Bound states of a waveguide junction with three leads

· ← A · · · ·
· · B · · C →
· · D E F G ·
← H I · J · ·
· K L · · · ·

The lettered columns are 2, 2, 3, 2 and 2 wide, and the rows, from the top, 2, 2, 3, 3 and 3 high. Each arrow continues its row or column to infinity. With hard walls, bound the eigenvalues λₙ of −∇² below the continuum.

Bounds are rounded outwards (lower ones down, upper ones up). Gaps and binding energies come from the printed numbers.

The leads are 2 and 3 wide, so the continuum's edge is π²/9 = 1.096623. Hersch's method gives each shared border its own number p, and adds p∫ψ² over that border to the energy on one side and −p∫ψ² on the other, which changes nothing in total. Each piece then separates into intervals with these Robin coefficients at their ends (∞ at walls), and λ₁ is at least the lowest piece's level. The table gives each interval's two coefficients and its ground state, with rounded constants and coordinates measured within the piece, and adds up the exact levels, each rounded down.

piece | x ends: ground state | y ends: ground state | level ≥
A | (1.32, ∞): sin(1.20(2−x)) | (−0.91, ∞): sinh(0.852(2−y)) | 1.443 − 0.726 = 0.717
B | (∞, ∞): sin(πx/2) | (−1.32, 0.91): cosh(1.32(2−y) + 0.84) | 2.467 − 1.749 = 0.718
C | (∞, 1.32): sin(1.20x) | (−0.91, ∞): sinh(0.852(2−y)) | 1.443 − 0.726 = 0.717
D | (∞, 0.6): sin(1.05x) | (−0.62, 1.32): sinh(0.608(3−y) + 0.50) | 1.093 − 0.370 = 0.723
E | (−0.6, 0.25): cosh(0.613(3−x) + 0.43) | (∞, ∞): sin(πy/3) | −0.376 + 1.096 = 0.720
F | (−0.25, 0.45): sinh(0.105(2−x) + 0.24) | (1.32, ∞): sin(0.856(3−y)) | −0.012 + 0.731 = 0.719
G | (−0.45, ∞): sin(0.271(2−x)) | (∞, 0.91): sin(0.806y) | 0.073 + 0.649 = 0.722
H | (0.62, 0.05): cos(0.497x − 0.89) | (0.36, ∞): sin(0.685(3−y)) | 0.247 + 0.469 = 0.716
I | (−0.05, ∞): sin(0.752(2−x)) | (0.06, 0.62): sin(0.388(3−y) + 0.56) | 0.565 + 0.150 = 0.715
J | (∞, ∞): sin(πx/2) | (∞, −1.32): sinh(1.32y) | 2.467 − 1.740 = 0.727
K | (∞, 0.13): sin(0.860x) | (∞, −0.36): sinh(0.165y) | 0.740 − 0.028 = 0.712
L | (−0.13, ∞): sin(0.693(2−x)) | (∞, −0.06): sin(0.482y) | 0.479 + 0.232 = 0.711

The lead at H, with p = −0.62, has π²/9 − 0.62² ≥ 0.712 and the leads at A and C, with p = −1.32, have π²/4 − 1.32² ≥ 0.725. So λ₁ ≥ 0.711.

Cutting off a lead 1.5 widths down with a Robin wall of coefficient κ leaves a tail that costs at least its threshold minus κ². So λₙ is at least the smaller of that and the cut region's n-th level, which finite elements bound by Lehmann–Goerisch. The same functions, with tails that decay at the rate κ, give upper bounds. Binding is the edge minus the upper bound.

n | widest lead's κ | lower | upper | binding/edge | gap/binding
1 | 0.5711 | 0.770384 | 0.770394 | 29.7% | 0.0031%
2 | 0.1638 | 1.06969 | 1.06975 | 2.45% | 0.22%

Neumann cuts at the arrows' tails (Robin ones in narrower leads) leave level 3 at or above 1.336, so exactly two levels lie below the edge. The maps give the trial probabilities in percent (uncertified), with the sign of ψ, or ± where both signs matter.

n = 1, with 6% in the leads:
 · <1  ·  ·  ·
 · <1  ·  · <1
 · <1 <1 <1 <1
37 23  · <1  ·
18 16  ·  ·  ·

n = 2, with under 1% in the leads:
  ·  <1   ·   ·   ·
  ·  <1   ·   ·  +1
  ·  +6 +36 +43 +12
 <1  <1   ·  +2   ·
 <1  <1   ·   ·   ·